Weighted clusters for the spin-1 XY model on a 2/5-depleted square lattice, J = (0.6, 1, 0.6, 0.2), Δ = 0

Spins 1 sit on an infinite square lattice with 2/5 of its sites removed. Its 2D cell has six sites (A1, A2, B, C1, C2, D), and C2(0,−1) is C2 shifted by (0,−1) cells. Each cell's seven bonds form four symmetry classes:
class 1, J₁ = 0.6: A1–B, A2–B (making three-site paths)
class 2, J₂ = 1: C1–C2(0,−1) (making dimers)
class 3, J₃ = 0.6: A1–C1, A2–C2 (making dimers)
class 4, J₄ = 0.2: A1–D(−1,0), A2–D (making three-site paths)
H = Σ J (SˣᵢSˣⱼ + SʸᵢSʸⱼ + Δ SᶻᵢSᶻⱼ) counts each bond once, with Δ = 0 and ħ = 1. Bound the ground-state energy per site, e.

Bounds are rounded outwards (lower ones down, upper ones up), and the levels in the term-by-term sum down. Gaps and percentages come from the printed numbers.

Let t₁, t₂, t₃, t₄ be the means of ⟨SˣSˣ + SʸSʸ⟩ over each class and z₁, z₂, z₃, z₄ those of ⟨SᶻSᶻ⟩ over each class. Then e = 0.2 t₁ + (1/6)t₂ + 0.2 t₃ + (1/15)t₄. One bond splits by its total Sᶻ, with levels ±√0.72, 0, −0.6, 0.6, 0 in classes 1 and 3; ±√2, 0, −1, 1, 0 in class 2; ±√0.08, 0, −0.2, 0.2, 0 in class 4. Term by term, e ≥ −(2/3) × 0.8486 − (1/6) × 1.4143 − (1/3) × 0.2829 > −0.8958.

Any state bounds e from above. These repeat a unit along the given cell vectors, perhaps with commuting or disjoint gates on top, so that interval arithmetic can evaluate them on the infinite lattice.
optimized unit | repeated by | e ≤
twelve unentangled spins | (1,0) (0,2) | −0.6333
twelve spins with 14 commuting gates exp(−iθSᶻSᶻ), one a bond, in local axes | (1,0) (0,2) | −0.6794
one 10-site and two 1-site clusters | (1,0) (0,2) | −0.6861
two 10-site and four 1-site clusters joined by six 3-site gates | (1,0) (1,−4) | −0.6932

For Anderson's cluster bound, spread one cell's total couplings, 1.2 for t₁, 1 for t₂, 1.2 for t₃, 0.4 for t₄, 0 for z₁, 0 for z₂, 0 for z₃ and 0 for z₄, over the matching terms in a cluster, to make an operator W. Averaged over its symmetry copies, ⟨W⟩ = 6e in the ground state, so e ≥ λ/6 for its lowest eigenvalue λ. The weights can be tuned, and other terms added with weights that cancel over equivalent places, since neither changes that average. These are four of 23 clusters tried with tuned weights, each the best trade-off of bound and simplicity in its size range, except III, picked as a weaker contrast:
I, A1 with its three neighbours and two further sites: A1, B, C1, D(−1,0), C2(0,−1), A2
II, A1 with its three neighbours and three further sites: A1, B, C1, D(−1,0), C2(0,−1), A2, A2(0,−1)
III, C1 with its two neighbours and four further sites: C1, A1, C2(0,−1), A2(0,−1), B, A2, D(0,−1)
IV, A1 with its three neighbours and five further sites: A1, B, C1, D(−1,0), C2(0,−1), A2(−1,0), A2, A2(0,−1), C2

The table has certified lower bounds on e, with the number of free weights in brackets. The gap is from a row's best bound to the best trial state's energy, relative to that energy's magnitude, 0.6932.
cluster | sites | bonds by class | equal weights | tuned weights | added one- and two-site terms | added three-site terms | gap | seconds
I | 6 | 2+1+1+1 | −0.7250 | −0.7178 (2) | −0.7172 (5) | −0.7172 (7) | 3.5% | 0.5
II | 7 | 2+1+2+1 | −0.7217 | −0.7117 (4) | −0.7113 (12) | −0.7113 (28) | 2.6% | 2
III | 7 | 2+1+2+1 | −0.7268 | −0.7241 (4) | −0.7240 (12) | −0.7240 (28) | 4.4% | 2
IV | 9 | 2+1+3+2 | −0.7217 | −0.7082 (8) | −0.7076 (26) | not run | 2.1% | 33
On IV, tuned weights close 47% of the gap from −0.7217 and added one- and two-site terms 2.1%. The 6 sites of I beat the 7 of III by 0.0068.

Number the sites of II from 1 to 7. Each row's terms share its weight evenly.
for | terms | equal weight | mean in a ground state of that W | tuned weight
t₁ | 1–2 | 0.6 | −1.052 | 1
t₁ | 2–6 | 0.6 | −1.237 | 0.2
t₂ | 3–5 | 1 | −1.173 | 1
t₃ | 1–3 | 0.6 | −1.034 | 1.1
t₃ | 5–7 | 0.6 | −1.176 | 0.1
t₄ | 1–4 | 0.4 | −1.143 | 0.4
z₁ | 1–2 | 0 | −0.133 | −0.1
z₁ | 2–6 | 0 | −0.272 | 0.1
z₂ | 3–5 | 0 | −0.222 | 0
z₃ | 1–3 | 0 | −0.121 | −0.1
z₃ | 5–7 | 0 | −0.211 | 0.1
z₄ | 1–4 | 0 | −0.163 | 0
Equal weights let t₁ be −1.237 on 2–6 but −1.052 on the equivalent 1–2. Tuning gives these two terms the weights 0.20 and 1.0, and both means become −1.132 in a mixture of the tuned W's lowest states. For total Sᶻ = 0, 1, 2, 3, 4, W's lowest levels are −4.2712, −4.2484, −4.1617, −3.9574, −3.5432, and no other sector goes below the least of them. With these rounded weights, interval Cholesky factorization proves W ≥ −4.2712, so e ≥ −0.7119. The table's −0.7117 comes from a separate certificate, with the weights tuned to seven decimals.

That optimum still tells apart operators that the lattice makes equivalent. Added terms equalize the set below, the best of up to four tried, using two of the eight further free weights.
added terms | mean beforehand | weight
(Sᶻ₁)² | 0.487 | 0.1
(Sᶻ₆)² | 0.460 | −0.05
(Sᶻ₇)² | 0.421 | −0.05
The twelve earlier weights are now 0.89, 0.31, 1, 1.02, 0.18, 0.4, 0.01, −0.01, 0, −0.04, 0.04, 0. With this rounding, W ≥ −4.2679, so e ≥ −0.7114, a gain of 0.0005. The table's −0.7113 comes from a separate certificate, with all twelve free weights tuned to seven decimals.

The best lower bound is the table's entry for IV with added one- and two-site terms, whose certificate isn't printed. So −0.7076 ≤ e ≤ −0.6932, which is 0.0599 to 0.0743 below the unentangled state's −0.6333. Quantum Monte Carlo on 840 sites at temperature 1/20 gives an uncertified −0.6963 ± 0.0003, 78% of the way from the lower bound to the upper.
uncertified mean | optimum of cluster IV | best trial state | difference × coefficient in e
t₁ | −1.1243 | −1.1054 | 0.0038
t₂ | −1.1940 | −1.1842 | 0.0016
t₃ | −1.0697 | −1.0549 | 0.0030
t₄ | −1.0469 | −0.9572 | 0.0060
z₁ | −0.1693 | −0.1565 | 0.0000
z₂ | −0.2364 | −0.2288 | 0.0000
z₃ | −0.1379 | −0.1295 | 0.0000
z₄ | −0.0935 | −0.0355 | 0.0000
The last column adds up to 0.0144, which is cluster IV's gap.

Retuning cluster II, without added terms, at other values of Δ gives these bounds, beside some of its uncertified means:
Δ | e ≥ | z₁ | z₂ | z₃ | z₄
−0.6 | −0.6579 | −0.11 | −0.14 | −0.10 | −0.09
−0.4 | −0.6735 | −0.13 | −0.17 | −0.11 | −0.09
−0.2 | −0.6914 | −0.15 | −0.20 | −0.12 | −0.10
0.2 | −0.7347 | −0.19 | −0.27 | −0.16 | −0.12
0.4 | −0.7609 | −0.22 | −0.31 | −0.18 | −0.13
0.8 | −0.8265 | −0.31 | −0.41 | −0.26 | −0.16
Used as a trial state at another Δ, the original ground state has energy e + (0.2 z₁ + (1/6)z₂ + 0.2 z₃ + (1/15)z₄)(Δ), which can't be below that row's bound. Since e ≤ −0.6932, Δ = 0.8 gives 0.2 z₁ + (1/6)z₂ + 0.2 z₃ + (1/15)z₄ ≥ (−0.8265 + 0.6932)/0.8 ≥ −0.167 and Δ = −0.6 gives 0.2 z₁ + (1/6)z₂ + 0.2 z₃ + (1/15)z₄ ≤ (−0.6579 + 0.6932)/(−0.6) ≤ −0.058.